Choosing moments to bound the energy of a C₁₂H₁₂ hydrocarbon with one hexagon in the Hubbard model

The molecule is C₁₂H₁₂, with the SMILES C=CC=CC=C1C=CC=CC1=C. Its 12 carbons, numbered in that order, have one π orbital each, and the 12 bonds are 1–2–…–12 and 6–11. The Hamiltonian is H = −t Σ hᵢⱼ + U Σ nᵢ↑nᵢ↓, where hᵢⱼ = Σσ (c†ᵢσ cⱼσ + h.c.) hops along a bond. Here t = 1 and U = 2, so energies are in units of t.

E₀ is the lowest energy of this finite lattice model with 12 π electrons. Which of 11 families of constraints raise a lower bound on it most cheaply?

Bounds are rounded outwards (lower ones down, upper ones up), and in the table of candidates, shares between 1.5% and 2% are rounded down. Unless stated otherwise, gaps and percentages come from the printed numbers.

The Hückel levels are ±2.236, ±1.743, ±1.323, ±1.229, ±0.816 and ±0.193, so 12 free electrons close a shell below a gap of 0.386, at a total of −15.08. With the interaction, the best determinant found, which breaks spin symmetry with |n↑ − n↓| up to 0.70, gives E₀ ≤ −9.293, and a Lanczos vector of spin 0 over 853,776 determinants gives E₀ ≤ −10.065. Their difference, 0.772, serves as the correlation energy.

A ground state makes the matrix ⟨A†B⟩ positive semidefinite for A, B in any list of operators, and has ⟨A†(Σnᵢ − 12)⟩ = 0, so the least ⟨H⟩ under these conditions is a lower bound. The first list has 1, cᵢσ, nᵢ, nᵢ↑nᵢ↓, cᵢ↑cᵢ↓, the spins Sᵢ and their adjoints. Averaging over spin rotations and particle–hole conjugation leaves 312 unknown moments, and the bound is −15.081, which up to rounding is no better than dropping the interaction. No state has the optimal moments found. They make atom 2 empty, single and double with probabilities p₀ = 0.000, p₁ = 1.000 and p₂ = 0.000, for which Cauchy–Schwarz limits √(⟨h₁₂⟩² + ⟨h₂₃⟩²) to √(8p₁)(√p₀ + √p₂) = 0.00, yet they have √(1.692² + 1.027²) = 1.98.

At atom 6 the equations of motion are
  [c₆↑, H] = −c₅↑ − c₇↑ − c₁₁↑ + 2n₆↓c₆↑,
  [n₆↓c₆↑, H] = 2n₆↓c₆↑ − (n₆↓c₅↑ − S⁻₆c₅↓ + c†₅↓c₆↑c₆↓) − (n₆↓c₇↑ − S⁻₆c₇↓ + c†₇↓c₆↑c₆↓) − (n₆↓c₁₁↑ − S⁻₆c₁₁↓ + c†₁₁↓c₆↑c₆↓).
They suggest some of these 11 candidates, each taken together with adjoints, spin-rotated images and i ↔ j:
- Hubbard operators: nᵢ↓cᵢ↑ on the 12 atoms
- hops: Σσ c†ᵢσ cⱼσ on the 12 bonds
- spin-flip hops: c†ᵢ↑cⱼ↓ on the 12 bonds
- spin-dressed electrons: Sᶻᵢcⱼ↑ + S⁻ᵢcⱼ↓ on the 12 bonds
- pair-dressed holes: c†ⱼ↓cᵢ↑cᵢ↓ on the 12 bonds
- exchange operators: Sᵢ·Sⱼ on the 12 bonds
- spin twists: Sᵢ×Sⱼ on the 12 bonds
- distant spin dressings: Sᶻᵢcₖ↑ + S⁻ᵢcₖ↓ on the 14 pairs i, k two bonds apart
- distant pairs: cᵢσ cₖσ′ on the 14 pairs i, k two bonds apart
- two-site density matrices: ρ ⪰ 0 on the 12 bonds
- three-site density matrices: ρ ⪰ 0 on the 14 connected triples

Each round tries every candidate left. The table gives the share of the remaining gap that it closes, and in brackets the moments that it adds. Of those that close at least 2% and a third of the round's largest share, the best per added moment is kept. A row ends when its family is kept. We stop after six rounds. Figures for sets whose bounds aren't printed use unrounded values.

candidate | round 1 | round 2 | round 3 | round 4 | round 5 | round 6
Hubbard operators | 88% (96) | 82% (84)
hops | 42% (252) | 26% (252) | 0% (252) | 0% (252) | 0.1% (224) | 5% (196)
spin-flip hops | 1.8% (132) | 20% (132) | <0.1% (132) | 6% (132) | 1.9% (132) | 3% (104)
spin-dressed electrons | 0% (250) | 44% (238) | 53% (358)
pair-dressed holes | 48% (224) | 25% (224) | 11% (344) | 9% (580) | 7% (796) | 19% (712)
exchange operators | 0% (186) | 0% (186) | 0% (186) | 0% (186) | 0% (186) | 0% (144)
spin twists | 0% (66) | 18% (66) | 0% (66) | 4% (66) | 1% (66) | 1% (52)
distant spin dressings | 0% (313) | 14% (313) | 36% (453) | 40% (733)
distant pairs | 0% (350) | 6% (350) | 0% (322) | 3% (322) | 0% (299) | 0% (285)
two-site density matrices | 32% (12)
three-site density matrices | 71% (516) | 57% (504) | 17% (476) | 16% (406) | 5% (378)

round | added | moments | largest block | seconds for the kept set | E₀ ≥ | gap/correlation energy
1 | two-site density matrices | 324 | 13 | 0.3 | −13.472 | 441%
2 | Hubbard operators | 408 | 24 | 0.3 | −10.677 | 79%
3 | spin-dressed electrons | 766 | 48 | 0.8 | −10.352 | 37%
4 | distant spin dressings | 1499 | 76 | 3.1 | −10.237 | 22%
5 | three-site density matrices | 1877 | 76 | 5.7 | −10.229 | 21%
6 | pair-dressed holes | 2589 | 100 | 9.2 | −10.198 | 17%

The spin-dressed electrons work together with the two-site density matrices: they raise the bound by under 0.001 in round 1, but by 1.505 in round 2. Once the Hubbard operators are in, the gain from three-site density matrices falls from 1.946 to 0.102. Leaving one family out of the final set multiplies its gap by 1.00 (two-site density matrices), 2.7 (Hubbard operators), 1.86 (spin-dressed electrons), 1.50 (distant spin dressings), 1.20 (three-site density matrices) and 1.23 (pair-dressed holes).

Here are some uncertified moments of the optima found, beside the trial state's. Some spin correlations are left out.

moment | round 1 | round 2 | round 6 | trial state
⟨n₁↑n₁↓⟩ | 0.076 | 0.104 | 0.130 | 0.138
⟨n₂↑n₂↓⟩ | 0.076 | 0.158 | 0.167 | 0.170
⟨n₃↑n₃↓⟩ | 0.062 | 0.130 | 0.160 | 0.167
⟨n₄↑n₄↓⟩ | 0.058 | 0.148 | 0.168 | 0.175
⟨n₅↑n₅↓⟩ | 0.057 | 0.130 | 0.159 | 0.168
⟨n₆↑n₆↓⟩ | 0.048 | 0.158 | 0.183 | 0.191
⟨n₇↑n₇↓⟩ | 0.063 | 0.144 | 0.167 | 0.175
⟨h₁₂⟩ | 1.437 | 1.477 | 1.502 | 1.551
⟨h₂₃⟩ | 1.302 | 1.068 | 1.006 | 0.955
⟨h₃₄⟩ | 1.278 | 1.218 | 1.299 | 1.335
⟨h₄₅⟩ | 1.272 | 1.208 | 1.138 | 1.107
⟨h₅₆⟩ | 1.168 | 1.050 | 1.134 | 1.157
⟨h₆₇⟩ | 1.163 | 1.091 | 1.045 | 1.015
⟨h₆,₁₁⟩ | 0.925 | 0.867 | 0.863 | 0.862
⟨S₁·S₂⟩ | – | – | −0.391 | −0.405
⟨S₂·S₃⟩ | – | – | −0.177 | −0.150
⟨S₃·S₄⟩ | – | – | −0.290 | −0.292
⟨S₄·S₅⟩ | – | – | −0.228 | −0.199
⟨S₅·S₆⟩ | – | – | −0.225 | −0.215
⟨S₆·S₇⟩ | – | – | −0.181 | −0.155

With the multipliers checked in interval arithmetic, the families kept give −10.198 ≤ E₀ ≤ −10.065. For other values of U, here is the bracket with the first list and Hubbard operators, and the share of it that one more family closes.

U | 1 | 4 | 8 | 16
E₀ ≤ | −12.327 | −6.890 | −3.926 | −2.044
E₀ ≥ | −12.562 | −8.022 | −5.135 | −2.861
hops | 0% | 0% | 0% | 0%
spin-flip hops | 0% | 0% | 0% | 0%
spin-dressed electrons | 50% | 53% | 54% | 57%
pair-dressed holes | 10% | 7% | 5% | 2%
exchange operators | 0% | 0% | 0% | 0%
spin twists | 0% | 0% | 0% | 0%
distant spin dressings | 44% | 27% | 19% | 10%
distant pairs | 0% | 0% | 0% | 0%
two-site density matrices | 0% | 0% | 0% | 0%
three-site density matrices | 10% | 26% | 40% | 51%